Casimir bounds for Cu₉ as a heptagonal bipyramid

All 9 sites are Cu²⁺ (s = 1/2). H = Σ J Sᵢ·Sⱼ over 21 bonds (model values, cm⁻¹):
J = 10 on 1–8, 1–9, 2–3, 2–8, 2–9, 3–4, 3–8, 3–9, 5–6, 6–7, 6–8, 6–9, 7–8, 7–9
J = −10 on 1–2, 1–7, 4–5, 4–8, 4–9, 5–8, 5–9
Bound E₀, the lowest of its 512 energies, by splitting H into solvable pieces.

Bounds are rounded outwards (lower ones down, upper ones up). Gaps, the slack and its shares come from the printed numbers.

If H is a sum of pieces, E₀ is at least the sum of their lowest eigenvalues. S(A) sums the spins on the sites A, so S(A)² = Σ s(s+1) + 2Σ Sᵢ·Sⱼ. Two such spins of sizes a and b, coupled to c (written a ⊗ b → c), have S(A)·S(B) = [c(c+1) − a(a+1) − b(b+1)]/2. Images are under the 4 symmetries generated by (8 9) and (2 7)(3 6)(4 5).

Minimizing each bond, E₀ ≥ −7×10×(1/2)×(1/2) − 14×10×(1/2)×(1/2 + 1) = −122.5. That would need S₈·S(1,2,3,6,7) = −5×0.75 = −3.75, below its minimum −1.75.

A star is a site with some of its neighbours. A linear program shares the couplings among stars:
  10 S₈·S(1,2,3,6,7) ≥ −10×(1/2)×(5/2 + 1) = −17.5; likewise S₉·S(1,2,3,6,7)
  10 S₃·S(2,4) ≥ −10×(1/2)×(1 + 1) = −10; likewise S₆·S(5,7)
  −10 S₁·S₂ ≥ −10×(1/2)×(1/2) = −2.5; likewise S₁·S₇
  −10 S₄·S₅ ≥ −10×(1/2)×(1/2) = −2.5
  −10 S₄·S₈ ≥ −10×(1/2)×(1/2) = −2.5; likewise S₄·S₉, S₅·S₈ and S₅·S₉
So E₀ ≥ −2×17.5 − 2×10 − 2×2.5 − 2.5 − 4×2.5 = −72.5. No weights do better: ⟨Sᵢ·Sⱼ⟩ = 0.25 on 1–2, 1–7, 4–5, 4–8, 4–9, 5–8, 5–9; −0.5 on 1–8, 1–9, 2–3, 3–4, 5–6, 6–7; −0.375 on 2–8, 2–9, 7–8, 7–9; −0.25 on 3–8, 3–9, 6–8, 6–9 obeys all such inequalities at this energy. But it makes S(2,3,8)² = 2.25 + 2×(−0.5 − 0.375 − 0.25) = 0, below its minimum 0.75.

Adding triangles:
  5 S₈·S(1,2,3,6,7) ≥ −5×(1/2)×(5/2 + 1) = −8.75; likewise S₉·S(1,2,3,6,7)
  5 S₁·S(8,9) ≥ −5×(1/2)×(1 + 1) = −5
  2.5 S(2,3,8)² ≥ 2.5×(1/2)×(3/2) = 1.875; likewise S(2,3,9)², S(6,7,8)² and S(6,7,9)²
  −10 S₁·S₂ ≥ −10×(1/2)×(1/2) = −2.5; likewise S₁·S₇
  10 S₃·S₄ ≥ −10×(1/2)×(1/2 + 1) = −7.5; likewise S₅·S₆
  −10 S₄·S₅ ≥ −10×(1/2)×(1/2) = −2.5
  −10 S₄·S₈ ≥ −10×(1/2)×(1/2) = −2.5; likewise S₄·S₉, S₅·S₈ and S₅·S₉
Pairs in several pieces get their full J: 2×5 = 10 on 1–8, 2–3, 2–8, 3–8 (and pairs equivalent by symmetry). Subtract the squares' s(s+1) terms, 30×0.75 = 22.5. So E₀ ≥ −2×8.75 − 5 + 4×1.875 − 2×2.5 − 2×7.5 − 2.5 − 4×2.5 − 22.5 = −70. Bicliques such as S(8,9)·S(1…7) gain nothing.

S(A)², S(B)² and S(A)·S(B) commute, so mixed pieces are solvable too, bonded or not:
  10 S₈·S(1,2,3,6,7) + 1.25 S(1,2,3,6,7)² is least at 1/2 ⊗ 3/2 → 1: 10×(−1.25) + 1.25×3.75 = −7.8125 [2 images]
  −2.5 S(2,3)·S(1,6,7) + 1.5 S(2,3)² + 0.25 S(1,6,7)² is least at 1 ⊗ 3/2 → 5/2: −2.5×1.5 + 1.5×2 + 0.25×3.75 = 0.1875 [2 images]
  −3 S₁·S(2,3) + 0.75 S(2,3)² is least at 1/2 ⊗ 1 → 3/2: −3×0.5 + 0.75×2 = 0 [2 images]
  −10 S₁·S₂ ≥ −10×(1/2)×(1/2) = −2.5; likewise S₁·S₇
  10 S₃·S₄ ≥ −10×(1/2)×(1/2 + 1) = −7.5; likewise S₅·S₆
  −10 S₄·S₅ ≥ −10×(1/2)×(1/2) = −2.5
  −10 S₄·S₈ ≥ −10×(1/2)×(1/2) = −2.5; likewise S₄·S₉, S₅·S₈ and S₅·S₉
Pairs in several pieces get their full J: 2×2.5 + 0.5 − 2.5 − 3 − 10 = −10 on 1–2; 2×2.5 + 0.5 − 2.5 − 3 = 0 on 1–3; 3 + 2×2.5 + 1.5 + 0.5 = 10 on 2–3; 2×2.5 − 2×2.5 = 0 on 2–6, 2–7, 3–6 (and pairs equivalent by symmetry). Subtract the squares' s(s+1) terms, 23×0.75 = 17.25. So E₀ ≥ −2×7.8125 + 2×0.1875 − 2×2.5 − 2×7.5 − 2.5 − 4×2.5 − 17.25 = −65.

Any state's mean energy bounds E₀ from above. A collinear state with 4, 5, 8, 9 down frustrates 2–3, 6–7 and gives −19×2.5 + 2×2.5 = −42.5. In a coupled state Sᵢ acts as gᵢS(A) (projection theorem), with g = 1 at first. Joining A to B adds the energy K times the product S(A)·S(B), where K = Σ J gᵢgⱼ over the bonds between them:
  Align S(1,2,7) to 3/2: g = 1/3, inner bonds −2×10×0.25 = −5.
  Align S(3,6) to 1: g = 1/2.
  Align S(4,5,8,9) to 2: g = 1/4, inner bonds −5×10×0.25 = −12.5.
  S(3,6) with S(4,5,8,9), 1 ⊗ 2 → 1: product (2 − 2 − 6)/2 = −3, K = 6×10×(1/4)×(1/2) = 7.5, energy −22.5; g scales by (2 − 3)/2 = −1/2 and 3/2.
  S(1,2,7) with S(3,4,5,6,8,9), 3/2 ⊗ 1 → 1/2: product (0.75 − 3.75 − 2)/2 = −2.5, K = 6×10×(1/3)×(3/8) + 2×10×(−1/4)×(1/3) = 35/6, energy −175/12.
So E₀ ≤ −5 − 12.5 − 22.5 − 175/12 = −655/12, with S = 1/2.

method | certified E₀ | relative gap to −56.798
21 bonds | ≥ −122.500 | 116%
+ 317 stars | ≥ −72.500 | 28%
+ 14 triangles | ≥ −70.000 | 23%
+ 141 bicliques | ≥ −70.000 | 23%
15 pieces as above | ≥ −65.000 | 14%
best mixed pieces found (0.1 s) | ≥ −62.790 | 11%
SDP, ⟨O†O⟩ ≥ 0 for O linear in the spins (17 moments, <0.1 s) | ≥ −127.501 | 124%
SDP, O quadratic (152 moments, 0.1 s) | ≥ −56.892 | 0.17%
collinear | ≤ −42.500 | 25%
coupled | ≤ −54.583 | 3.9%
diagonalization (blocks ≤ 48, <0.1 s) | −56.799 to −56.798 | 0

Uncertified ⟨Sᵢ·Sⱼ⟩, averaged over images, in the ground state (coupled state in brackets): 0.249 (0.250) on 1–2, −0.364 (−0.313) on 1–8, 0.192 (0.208) on 2–3, −0.351 (−0.313) on 2–8, −0.546 (−0.375) on 3–4, −0.306 (−0.375) on 3–8, 0.206 (0.250) on 4–5, 0.228 (0.250) on 4–8. The last split's slack, −56.798 + 65 = 8.202, divides among its pieces by how far their means in that state (from unrounded correlations) exceed their minima:
piece | mean | minimum | share with images
10 S₃·S₄ | −5.46 | −7.5 | 50%
10 S₈·S(1,2,3,6,7) + 1.25 S(1,2,3,6,7)² | −6.72 | −7.8125 | 27%
−10 S₄·S₈ | −2.28 | −2.5 | 11%
−2.5 S(2,3)·S(1,6,7) + 1.5 S(2,3)² + 0.25 S(1,6,7)² | 0.44 | 0.1875 | 6%
−10 S₄·S₅ | −2.06 | −2.5 | 5%
−3 S₁·S(2,3) + 0.75 S(2,3)² | 0.042 | 0 | 1%
−10 S₁·S₂ | −2.485 | −2.5 | <0.5%

Diagonalization finds S = 1/2 for the ground state. It puts other total spins, led by 3/2, above −50.374, so at least 6.424 cm⁻¹ higher.